Lattice gas on the trillium lattice, with V₁, W₁ and W₂

The infinite trillium lattice has sites (2,1,−1), (0,0,0), (−1,2,1), (1,−1,2), repeated with periods (4,0,0), (0,4,0) and (0,0,4), with metric R² = x² + y² + z². Each site has an occupation n = 0 or 1, and H = Σ V nᵢnⱼ + Σ W nᵢnⱼnₖ, counting each pair once, with couplings labelled by symmetry class. W₁ acts on every image of the equilateral triangle (−2,1,−1), (0,0,0), (−1,2,1) (1 per site). W₂ acts on every image of the triangle (2,1,−1), (0,0,0), (−1,2,1) (6 per site).

class | R² | example | pairs per site
1 | 6 | (2,1,−1) to (0,0,0) | 3

Bound the least energy per site E₀ at each density θ from 0 to 1, for (V₁, W₁, W₂) = (20, 1, 3), (5, −2, −1) and (10, 5, −3).

With spatial averages θ = ⟨n⟩, P = ⟨nᵢnⱼ⟩ and T = ⟨nᵢnⱼnₖ⟩, the energy per site is E = 3V₁P₁ + W₁T₁ + 6W₂T₂. An inequality that holds in every state of a small cluster can be averaged over all the cluster's symmetry images. That makes it a linear constraint on these moments in any configuration, periodic or not. Below, a, b, c, … are the values on a cluster's sites, in order, and brackets give the classes of their pairs. Coexisting domains of two structures attain the chord between their points (θ, E). Kanamori's method proves a chord to be E₀ by writing E minus the chord as a sum of nonnegative terms.

For (20, 1, 3), E = 60P₁ + T₁ + 18T₂. A search of periodic cells suggests these structures, with moments (θ, P₁, T₁, T₂):
I: the empty lattice; (0, 0, 0, 0); E = 0
II: particles only where z ≡ 0 mod 3 (12-site cell, space group P4₁2₁2); (1/3, 0, 0, 0); E = 0
III: particles only where z ≡ 0 mod 2 (4-site cell, space group C222₁); (1/2, 1/6, 0, 0); E = 10
IV: vacancies only where z ≡ 0 mod 3 (12-site cell, space group P4₁2₁2); (2/3, 1/3, 0, 1/9); E = 22
V: vacancies only where x ≡ 0 mod 4 (4-site cell, space group R32); (3/4, 1/2, 1/4, 1/4); E = 139/4
VI: the full lattice; (1, 1, 1, 1); E = 79

Chord I–II is exact, as E = 60P₁ + T₁ + 18T₂ ≥ 0.
On the equilateral triangle a (−2,1,−1), b (0,0,0), c (−1,2,1) [all pairs in class 1], the integer N = a+b+c has ⟨N⟩ = 3θ and ⟨N²⟩ = 3θ + 6P₁, so (N−1)(N−2) ≥ 0 gives L₁ = 1 − 3θ + 3P₁ ≥ 0.
Chord II–III is exact, as E − (60θ − 20) = 20L₁ + T₁ + 18T₂ ≥ 0.
On the tetrahedron a (2,1,−1), b (0,0,0), c (−1,2,1), d (1,−1,2) [ab, bc, bd in class 1; abc, abd, bcd in T₂], L₂ = ⟨abcd + b(1−a)(1−c)(1−d)⟩ = θ − 3P₁ + 3T₂ ≥ 0.
Chord III–IV is exact, as E − (72θ − 26) = 26L₁ + 6L₂ + T₁ ≥ 0.
On (2,1,−1), (0,0,0) [in class 1], L₃ = ⟨(1−a)(1−b)⟩ = 1 − 2θ + P₁ ≥ 0.
On (−2,1,−1), (0,0,0), (−1,2,1) [all pairs in class 1; abc in T₁], ⟨a(1−b)(1−c) + b(1−a)(1−c) + c(1−a)(1−b)⟩ = 3θ − 6P₁ + 3T₁, so L₄ = θ − 2P₁ + T₁ ≥ 0.
Chord IV–V is exact, as E − (153θ − 80) = 6L₂ + 80L₃ + L₄ ≥ 0.
On (2,1,−1), (0,0,0), (−1,2,1) [ab, bc in class 1; abc in T₂], L₅ = ⟨b(1−a)(1−c)⟩ = θ − 2P₁ + T₂ ≥ 0.
Chord V–VI is exact, as E − (177θ − 98) = 98L₃ + L₄ + 18L₅ ≥ 0.

So at chemical potential μ the ground state has θ = 1/3 for 0 < μ < 60, θ = 1/2 for 60 < μ < 72, θ = 2/3 for 72 < μ < 153 and θ = 3/4 for 153 < μ < 177. A linear program at fixed θ also bounds E₀, starting from the range that the one-site moment leaves each term alone (Fréchet's inequalities). The table gives its bound at the θ of II, III, IV and V as larger clusters are admitted, and the worst gap there, relative to the 278/27 by which IV beats a random arrangement with the same θ, which has E = 872/27.

θ | 1/3 | 1/2 | 2/3 | 3/4 | gap
each term alone (Fréchet) | 0 | 0 | 20 | 139/4 | 97%
plus L on ≤ 3 sites | 0 | 10 | 20 | 139/4 | 19%
plus L on ≤ 4 sites | 0 | 10 | 22 | 139/4 | 0

For (5, −2, −1), E = 15P₁ − 2T₁ − 6T₂. The candidates are:
I: θ = 0, E = 0
II: θ = 1/3, E = 0
VI: θ = 1, E = 7

On the sites of L₄, ⟨ab(1−c) + ac(1−b) + bc(1−a)⟩ = 3P₁ − 3T₁, so L₆ = P₁ − T₁ ≥ 0.
On (2,1,−1), (0,0,0), (−1,2,1) [bc in class 1; abc in T₂], L₇ = ⟨bc(1−a)⟩ = P₁ − T₂ ≥ 0.
Chord I–II is exact, as E = 2L₆ + 6L₇ + 7P₁ ≥ 0.
On the sites of L₄, L₈ = ⟨(1−a)(1−b)(1−c)⟩ = 1 − 3θ + 3P₁ − T₁ ≥ 0.
On a (2,1,−1), b (0,0,0), c (4,0,0), d (3,2,1), e (2,1,3), add these lines, whose means follow the arrows:
  e − (a + b + c + d) → −3θ
  2ab + ac + ad + cd + de → 6P₁
  bd − be → 0, in a further class 2, with R² = 14
  bc − ae → 0, in a further class 3, with R² = 16
  −2(abd + cde) → −4T₂
Over 2⁵ states the least sum is −1, so L₉ = 1 − 3θ + 6P₁ − 4T₂ ≥ 0.
Chord II–VI is exact, as E − ((21/2)θ − 7/2) = 2L₈ + (3/2)L₉ ≥ 0.
So θ = 1/3 for 0 < μ < 21/2.

For (10, 5, −3), E = 30P₁ + 5T₁ − 18T₂. The candidates are:
I: θ = 0, E = 0
II: θ = 1/3, E = 0
VII: vacancies only at (0,0,0), (4,0,0), (−1,−2,1), (3,2,1), (1,−1,2), (1,3,2), (−2,1,3), with periods (4,4,4), (4,−4,4), (−4,4,4) (16-site cell, space group R32); (9/16, 1/4, 0, 3/16); E = 33/8
VI: θ = 1, E = 17

Chord I–II is exact, as E = 18L₇ + 12P₁ + 5T₁ ≥ 0.
On a (2,1,−1), b (0,0,0), c (4,0,0), d (3,−2,1), e (3,2,1), f (2,1,3), add:
  −3(a + c + e) → −9θ
  3(ac + ae + ce) + 2(ab + cd + ef) → 15P₁
  ad + be + cf − (bd + bf + df) → 0, in class 2
  −3(abe + acd + cef) → −9T₂
Over 2⁶ states the least sum is −3, so L₁₀ = 1 − 3θ + 5P₁ − 3T₂ ≥ 0.
Chord II–VII is exact, as E − (18θ − 6) = 6L₁₀ + 5T₁ ≥ 0.
On a (2,1,−1), b (0,0,0), c (4,0,0), d (3,2,1), e (1,−1,2), add:
  −d − 3(a + b) → −7θ
  3ab + 2be + ad → 6P₁
  ae + bd − (ce + de) → 0, in class 2
  acd → T₁
  −abd − 2abe → −3T₂
Over 2⁵ states the least sum is −3, so L₁₁ = 3 − 7θ + 6P₁ + T₁ − 3T₂ ≥ 0.
On a (2,1,−1), b (0,0,0), c (4,0,0), d (3,−2,1), e (3,2,1), f (1,−1,2), g (2,1,3), add:
  2(bf + df + fg) + ab + cd + eg → 9P₁
  3ace → 3T₁
  −(abe + acd + bdf + bfg + ceg + dfg) − 2(abf + cdf + efg) → −12T₂
Over 2⁷ states the least sum is 0, so L₁₂ = 3P₁ + T₁ − 4T₂ ≥ 0.
Chord VII–VI is exact, as E − ((206/7)θ − 87/7) = (9/14)L₁₀ + (55/14)L₁₁ + (15/14)L₁₂ ≥ 0.
So θ = 1/3 for 0 < μ < 18 and θ = 9/16 for 18 < μ < 206/7. At θ = 9/16 the linear program's bound, with Fréchet's inequalities always kept, drops from 33/8 to 131/32 without L₁₀. No other single L matters there.

The searches whose results were kept took 2 s.